The anatomy of a DQG certificate for H₂NSi⁻ with N–H1 at 1.5 Å, (10e, 9o)

The model geometry is planar C2v, with these bond lengths in Å: Si–N 1.77; each N–H 1.02. Angle: H1–N–H2 109°. From there N–H1 is set to 1.5 Å, the pieces moving rigidly. H is the Coulomb Hamiltonian of 10 electrons in the 9 natural orbitals of a ¹A′ CASSCF/cc-pVDZ solution, with 7 inner orbitals (5 a′, 2 a″) kept full. This finite model is defined by its integrals in double precision, and its lower bounds say nothing about the continuum.

Orbitals (Cs labels; main atomic weights):
1 (a′): σ(Si–N); Si 3p 44%, Si 3s 33%
2 (a′): σ(Si–N, N–H2); N 2s 61%, Si 3p 27%
3 (a′): σ(N–H2); N 2p 59%, H2 1s 28%
4 (a′): on Si; Si 3s 50%, Si 3p 42%
5 (a′): σ(N–H1); H1 1s 52%, N 2p 41%
6 (a′): σ*(N–H1); H1 1s 46%, N 2p 38%
7 (a″): Si 3pπ
8 (a′): σ*(Si–N, N–H2); H2 1s 42%, N 2p 34%
9 (a′): σ*(Si–N, N–H2); Si 3p 41%, N 2s 20%, H2 1s 15%, non-valence 12%

The determinant Φ with occupations |222220000⟩ lies at −344.3669 hartree. E is H's lowest singlet eigenvalue, in millihartree (mEh) from there, and −E will be called the correlation energy. Which spin and symmetry blocks of the D, Q and G conditions carry the lower bound, and which squares hold its slack?

Energy bounds are rounded outwards (lower ones down, upper ones up). The gaps and percentages that follow come from the printed numbers, except the channels' shares in Φ and Ψ, which are rounded to add up to 100%.

⟨H⟩ is linear in the one- and two-electron density matrices (the moments), so its minimum under conditions that every state obeys is a lower bound, here certified in interval arithmetic. The minimizing moments are called the optimum. With annihilators a, occupations n = a†a and their total N, ⟨B†B⟩ ≥ 0 for any linear combination B of monomials aa (D), a†a† (Q) or a†a (G). The moments are spin-invariant, and obey the sum rules ⟨X(N − 10)⟩ = ⟨XS_z⟩ = 0 for X = 1 or a†a. So the 10 electrons form 15 singlet and 30 triplet pairs, and the 8 holes 10 and 18. The singlet operators are P(p,q) = (a_p↑a_q↓ + a_q↑a_p↓)/√2, P(p,p) = a_p↑a_p↓ and C(p,q) = (a†_p↑a_q↑ + a†_p↓a_q↓)/√2, and the triplets are represented by R(p,q) = a_p↑a_q↑ and M(p,q) = a†_p↑a_q↓. Each condition thus splits into a singlet and a triplet channel, which are matrices with a row for each operator.

Full CI (2,940 ¹A′ functions) gives a state Ψ with the leading weights |222220000⟩ 0.911, |222202000⟩ 0.035, |222020200⟩ 0.023, |220220020⟩ 0.0043, |211220011⟩ 0.0027, |221211010⟩ 0.0018 and occupations 1.992, 1.985, 1.976, 1.945, 1.918, 0.089, 0.052, 0.024, 0.018. Ψ proves E ≤ −103.02 and is numerically exact, so a lower bound's gap to that is its own slack. DQG gives E ≥ −117.37 in 1.1 s, a gap of 14.35 mEh, or 14% of the correlation energy.

The multipliers found write H − L = Σ w B†B, with L the bound and w ≥ 0 in mEh, up to the sum rules and the spin average. So in Φ the squares add up to −L = 117.37 mEh. These are the largest, with the leading terms of each normalized B (all such details are uncertified).
block | terms of B that annihilate Φ | its other terms | w | ⟨B†B⟩ in Φ | product
G singlet A′ | 0.50 C(3,8) + 0.41 C(2,9) − 0.24 C(7,7) + … | −0.22 C(4,4) + 0.19 C(3,3) − 0.11 C(1,1) + 0.11 C(2,2) + 0.09 C(8,3) + … | 1549 | 0.026 | 40.3
Q singlet A′ | 0.83 P†(4,4) + 0.38 P†(1,4) + 0.28 P†(3,4) + … | 0.16 P†(7,7) + 0.03 P†(9,9) − 0.02 P†(8,9) + … | 500 | 0.027 | 13.5
D singlet A′ | 0.77 P(6,6) + 0.41 P(8,8) + 0.40 P(9,9) + … | 0.15 P(5,5) + 0.08 P(2,2) + 0.04 P(3,3) + 0.04 P(1,1) + 0.03 P(4,4) + … | 222 | 0.034 | 7.55
Q singlet A′ | 0.72 P†(5,5) − 0.54 P†(5,6) + 0.30 P†(2,5) + … | 0.15 P†(6,6) + … | 270 | 0.025 | 6.75
That is 58% of the sum.

In Ψ they add up to the gap, and the bound would be exact if every B annihilated Ψ. These are the largest there.
block | terms of B that annihilate Φ | its other terms | w | ⟨B†B⟩ in Ψ | product
G singlet A′ | 0.50 C(3,8) + 0.41 C(2,9) − 0.24 C(7,7) + … | −0.22 C(4,4) + 0.19 C(3,3) − 0.11 C(1,1) + 0.11 C(2,2) + 0.09 C(8,3) + … | 1549 | 0.00064 | 0.991
G singlet A′ | 0.47 C(5,6) − 0.36 C(2,6) − 0.33 C(2,5) + … | −0.30 C(5,5) + 0.19 C(1,1) + 0.09 C(6,5) + 0.05 C(3,3) + … | 438 | 0.0020 | 0.876
G singlet A′ | 0.45 C(2,6) + 0.44 C(1,9) + 0.43 C(5,6) + … | −0.13 C(4,4) + 0.10 C(2,2) + 0.07 C(6,5) − 0.05 C(1,1) + 0.05 C(3,3) + … | 378 | 0.0020 | 0.756
G singlet A′ | 0.47 C(5,6) + 0.32 C(7,7) + 0.27 C(1,2) + … | 0.25 C(4,4) − 0.13 C(5,5) − 0.13 C(2,2) + 0.11 C(6,5) + 0.04 C(8,3) + … | 315 | 0.0019 | 0.599
That is 22% of the sum.

Each channel's share of those two sums, over all its squares before rounding, and the bound without it:
channel | rows | in Φ | in Ψ | E ≥ without it | factor on the gap
D singlet | 45 | 12% | 9% | −120.00 | ×1.18
D triplet | 36 | < 1% | 3% | −117.62 | ×1.02
Q singlet | 45 | 25% | 15% | −129.1 | ×1.82
Q triplet | 36 | < 1% | 8% | −119.33 | ×1.14
G singlet | 81 | 55% | 48% | −678 | ×40.1
G triplet | 81 | 8% | 17% | −124.8 | ×1.52

Without the G singlet, the optimum violates G, for example on orbitals 3 [σ(N–H2)], 4 [on Si] and 8, 9 [σ*(Si–N, N–H2)]. Take B₁ = a†₈↑a₄↑, B₂ = a†₈↑a₉↑ and B₃ = a†₃↑a₄↑.
rounded mean of | Ψ | optimum
B₁†B₁ = n₄↑(1−n₈↑) = n₄↑ − n₄↑n₈↑ | 0.962 | 0.364
B₂†B₂ = (1−n₈↑)n₉↑ = n₉↑ − n₈↑n₉↑ | 0.009 | 0.071
B₃†B₃ = (1−n₃↑)n₄↑ = n₄↑ − n₃↑n₄↑ | 0.012 | 0.027
B₁†B₂ = (1 − n₈↑)a†₄↑a₉↑ | 0.000 | 0.070
B₁†B₃ = −n₄↑a†₃↑a₈↑ | 0.000 | −0.095
B₂†B₃ = a†₉↑a₈↑a†₃↑a₄↑ = a†₃↑a†₉↑a₈↑a₄↑ | −0.002 | 0.058
For B = B₁ − B₂ + 2B₃, the last column gives ⟨B†B⟩ = 0.364 + 0.071 + 4×0.027 − 2×0.070 − 4×0.095 − 4×0.058 = −0.209, against 1.027 in Ψ.

Without the Q singlet, the optimum violates Q, for example on orbitals 5 [σ(N–H1)] and 6 [σ*(N–H1)]. Take B₁ = a†₆↑a†₆↓ and B₂ = a†₅↑a†₅↓.
rounded mean of | Ψ | optimum
B₁†B₁ = (1−n₆↑)(1−n₆↓) = 1 − n₆↑ − n₆↓ + n₆↑n₆↓ | 0.950 | 0.917
B₂†B₂ = (1−n₅↑)(1−n₅↓) = 1 − n₅↑ − n₅↓ + n₅↑n₅↓ | 0.037 | 0.032
B₁†B₂ = a₆↓a₆↑a†₅↑a†₅↓ = a†₅↑a†₅↓a₆↓a₆↑ | −0.187 | −0.208
In the last column the cross term's size exceeds the Cauchy–Schwarz limit √(0.917×0.032) = 0.171. For B = B₁ + 4B₂, ⟨B†B⟩ = 0.917 + 16×0.032 − 8×0.208 = −0.235, against 0.046 in Ψ.

Without the G triplet, the optimum violates G, for example on orbital 7 [Si 3pπ]. For B = a†₇↑a₇↓, B†B = (1−n₇↑)n₇↓ = n₇↓ − n₇↑n₇↓ has the rounded mean 0.000 in Ψ, but −0.005 in that optimum.

Without the D singlet, the optimum violates D, for example on orbitals 4 [on Si], 6 [σ*(N–H1)] and 7 [Si 3pπ]. Take B₁ = a₄↓a₄↑, B₂ = a₆↓a₆↑ and B₃ = a₇↓a₇↑.
rounded mean of | Ψ | optimum
B₁†B₁ = n₄↑n₄↓ | 0.969 | 0.961
B₂†B₂ = n₆↑n₆↓ | 0.040 | 0.034
B₃†B₃ = n₇↑n₇↓ | 0.026 | 0.030
B₁†B₂ = a†₄↑a†₄↓a₆↓a₆↑ | −0.005 | −0.016
B₁†B₃ = a†₄↑a†₄↓a₇↓a₇↑ | −0.153 | −0.161
B₂†B₃ = a†₆↑a†₆↓a₇↓a₇↑ | 0.002 | −0.021
For B = B₁ + 3B₂ + 5B₃, the last column gives ⟨B†B⟩ = 0.961 + 9×0.034 + 25×0.030 − 6×0.016 − 10×0.161 − 30×0.021 = −0.319, against 0.479 in Ψ.

Without the Q triplet, the optimum violates Q, for example on orbitals 5 [σ(N–H1)] and 6 [σ*(N–H1)]. For B = a†₅↑a†₆↑, B†B = (1−n₅↑)(1−n₆↑) = 1 − n₅↑ − n₆↑ + n₅↑n₆↑ has the mean 0.0017 in Ψ, but −0.0016 in that optimum.

Dropping a single symmetry block of G gives these lower bounds, and factors on the gap.
symmetry | rows | singlet | triplet
A′ | 65 | −678 (×40.1) | −124.2 (×1.48)
A″ | 16 | −117.42 (×1.00) | −117.37 (×1.00)